Spin conditions in density-matrix bounds: ZnF₂ with Zn–F1 at 3.5 Å, (8e, 8o)

The model geometry is linear, with these bond lengths in Å: each Zn–F 1.73. From there Zn–F1 is set to 3.5 Å, the pieces moving rigidly. H is the Coulomb Hamiltonian of 8 electrons in the 8 natural orbitals of a CASSCF/cc-pVDZ solution, averaged equally over ³B₂ and ¹A₁, with 20 inner orbitals (11 a₁, 1 a₂, 4 b₁, 4 b₂) kept full. This finite model is defined by its integrals in double precision, and its lower bounds say nothing about the continuum.

Orbitals (C2v labels; main atomic weights; outer means beyond the valence shells):
1 (a₁): F2 2sσ
2 (b₁): F2 2pπ
3 (a₁): F2 2pσ
4 (b₂): F2 2pπ
5 (a₁): σ*(Zn–F); Zn 4s 80%, F1 2p 11%
6 (b₁): outer F2 pπ
7 (a₁): outer F2 pσ
8 (b₂): outer F2 pπ

The determinant Φ with occupations |22211000⟩ and unpaired spins up lies at −1976.3702 hartree. E is H's lowest triplet eigenvalue, in millihartree (mEh) from there, and −E will be called the correlation energy. How much does each way of imposing the spin tighten the lower bound, and can the bounds order the triplet and the singlet of this H?

Energy bounds are rounded outwards (lower ones down, upper ones up). The gaps and percentages that follow come from the printed numbers.

⟨H⟩ is linear in the one- and two-electron density matrices (the moments), so its minimum under conditions that every state obeys is a lower bound, here certified in interval arithmetic. The minimizing moments are called the optimum. With annihilators a, occupations n = a†a and their total N, ⟨B†B⟩ ≥ 0 for any linear combination B of monomials aa (D), a†a† (Q) or a†a (G). For aaa (T1) or a†aa (T2), the three-electron terms cancel in ⟨B†B + BB†⟩ ≥ 0. T2′ is ⟨B†B + CC†⟩ ≥ 0, where C is of type a†aa and B adds single annihilators to it.

Full CI (592 ³B₂ functions) gives a state Ψ with the leading weights |22211000⟩ 0.962, |22112000⟩ 0.012, |22201001⟩ 0.0045, |21111110⟩ 0.0038, |22111010⟩ 0.0028, |21211100⟩ 0.0028 and occupations 1.999, 1.985, 1.973, 0.991, 1.012, 0.015, 0.015, 0.010. Another triplet lies only about 1.9 mEh higher, so an optimum may resemble a mixture of states more than Ψ. Ψ proves E ≤ −92.638 and is numerically exact, so a lower bound's gap to that is its own slack. The lowest singlet (¹A₁, led by |22220000⟩ 0.954, |22121000⟩ 0.0078) is at most −297.086, the lowest quintet (⁵B₁, led by |21211001⟩ 0.897, |21121010⟩ 0.056) is at most 1034.7 and the lowest septet (⁷A₁, led by |21111101⟩ 0.953, |21011111⟩ 0.020) is at most 2245.2.

With only ⟨X(N − 8)⟩ = 0, for X = 1 or a†a, every spin is admitted, so the singlet caps the bound at −297.086. ⟨X(S_z − 1)⟩ = 0 admits every S ≥ 1. ⟨S²⟩ = 2 on spin-averaged moments admits mixtures, such as 5/6 singlet and 1/6 septet (5/6×0 + 1/6×12 = 2). Those trial states give 5/6×(−297.086) + 1/6×2245.2 ≈ 126.6, which is above E, so this mixture does no harm. One can also fix ⟨S²⟩ together with any S_z of the triplet. In the top component, S_z = 1, which is Ψ's and has 5 ↑ and 3 ↓ electrons, ⟨S₋S₊⟩ = 2 − 1×2 = 0, so ⟨XS₊⟩ = 0 as well.

Lower bounds on E, with gaps over the correlation energy (– was not run):
imposed | moments | DQG | DQG+T1 | DQG+T1+T2′ | seconds | ⟨S²⟩ at DQG
no spin | 352 | −302 (226%) | −301 (225%) | −298 (222%) | 0.1/0.2/1.7 | 0.01
S², averaged | 352 | −116.3 (26%) | −106.38 (15%) | −96.94 (4.6%) | 0.1/0.2/1.4 | 2.00
S_z = 1 alone | 876 | −98.73 (6.6%) | −95.40 (3.0%) | – | 0.5/1.0 | 2.01
S², S_z = 0 | 876 | −115.5 (25%) | −104.79 (13%) | – | 0.6/0.9 | 2.00
S², S_z = 1, S₊ | 876 | −98.06 (5.9%) | −95.30 (2.9%) | −92.720 (0.089%) | 0.5/1.0/7.9 | 2.00

The top component closes 77% of the averaged DQG gap.

With S_z = 1 alone, the DQG optimum breaks ⟨XS₊⟩ = 0 for X = a†₄↓a₄↑.
term of XS₊ | Ψ | that optimum
a†₁↑a†₄↓a₄↑a₁↓ | 0.000 | 0.000
a†₂↑a†₄↓a₄↑a₂↓ | −0.001 | 0.001
a†₃↑a†₄↓a₄↑a₃↓ | −0.001 | 0.000
n₄↓ − n₄↑n₄↓ | 0.000 | 0.005
a†₄↓a†₅↑a₅↓a₄↑ | 0.000 | 0.001
a†₄↓a†₆↑a₆↓a₄↑ | 0.000 | 0.001
a†₄↓a†₇↑a₇↓a₄↑ | 0.000 | 0.000
a†₄↓a†₈↑a₈↓a₄↑ | 0.000 | −0.001
sum | −0.002 (0 before rounding) | 0.007

Even in the top component, the DQG optimum violates T1, for example on orbitals 1 [F2 2sσ], 2 [F2 2pπ] and 6 [outer F2 pπ]. Take B₁ = a₂↓a₂↑a₁↓ and B₂ = a₆↓a₆↑a₁↓ (braces are anticommutators).
rounded mean of | Ψ | DQG
{B₁†, B₁} = n₁↓n₂↑n₂↓ + (1−n₁↓)(1−n₂↑)(1−n₂↓) = 1 − n₁↓ − n₂↑ − n₂↓ + n₁↓n₂↑ + n₁↓n₂↓ + n₂↑n₂↓ | 0.9867 | 0.6510
{B₂†, B₂} = n₁↓n₆↑n₆↓ + (1−n₁↓)(1−n₆↑)(1−n₆↓) | 0.0034 | 0.0019
{B₁†, B₂} = [n₁↓ + (1−n₁↓)]a†₂↑a†₂↓a₆↓a₆↑ = a†₂↑a†₂↓a₆↓a₆↑ | −0.0502 | −0.0408
In the last column the cross term's size exceeds the Cauchy–Schwarz limit √(0.6510×0.0019) = 0.0352. For B = B₁ + 12B₂, ⟨B†B + BB†⟩ = 0.6510 + 144×0.0019 − 24×0.0408 = −0.0546, against 0.2715 in Ψ. Alone, this 2×2 block gives E ≥ −98.02, closing 0.7% of the gap.

There too, the DQG optimum violates T2, for example on orbitals 2, 4 [F2 2pπ] and 6, 8 [outer F2 pπ]. Take B₁ = a†₄↑a₂↓a₂↑ and B₂ = a†₈↑a₆↑a₂↓.
rounded mean of | Ψ | DQG
{B₁†, B₁} = n₂↑n₂↓(1−n₄↑) + (1−n₂↑)(1−n₂↓)n₄↑ = n₄↑ + n₂↑n₂↓ − n₂↑n₄↑ − n₂↓n₄↑ | 0.0096 | 0.0102
{B₂†, B₂} = n₂↓n₆↑(1−n₈↑) + (1−n₂↓)(1−n₆↑)n₈↑ | 0.0056 | 0.0048
{B₁†, B₂} = −[n₂↓ + (1−n₂↓)]a†₂↑a†₈↑a₆↑a₄↑ = −a†₂↑a†₈↑a₆↑a₄↑ | 0.0069 | 0.0076
In the last column the cross term's size exceeds the Cauchy–Schwarz limit √(0.0102×0.0048) = 0.0070. For B = 2B₁ − 3B₂, ⟨B†B + BB†⟩ = 4×0.0102 + 9×0.0048 − 12×0.0076 = −0.0072, against 0.0060 in Ψ. Alone, this 2×2 block gives E ≥ −98.04, closing 0.4% of the gap.

With averaged moments, the DQG optimum violates T1, for example on orbitals 4 [F2 2pπ] and 8 [outer F2 pπ]. For B = a₈↑a₄↓a₄↑, {B†, B} = n₄↑n₄↓n₈↑ + (1−n₄↑)(1−n₄↓)(1−n₈↑) = 1 − n₄↑ − n₄↓ − n₈↑ + n₄↑n₄↓ + n₄↑n₈↑ + n₄↓n₈↑ has the mean 0.005 in the averaged Ψ, but −0.003 in that optimum.

The singlet is bounded with averaged moments and ⟨S²⟩ = 0. With the top component's bounds and the two trial energies, that encloses its height above the triplet.
conditions | singlet ≥ | at least | at most
DQG | −300.98 | −300.98 − (−92.638) = −208.342 | −297.086 − (−98.06) = −199.026
DQG+T1 | −299.70 | −299.70 − (−92.638) = −207.062 | −297.086 − (−95.30) = −201.786
DQG+T1+T2′ | −297.306 | −297.306 − (−92.638) = −204.668 | −297.086 − (−92.720) = −204.366
DQG proves that the singlet is the lower of the two in these orbitals, and the last rung pins the splitting to a width of 0.302, or 0.15% of the trial energies' difference.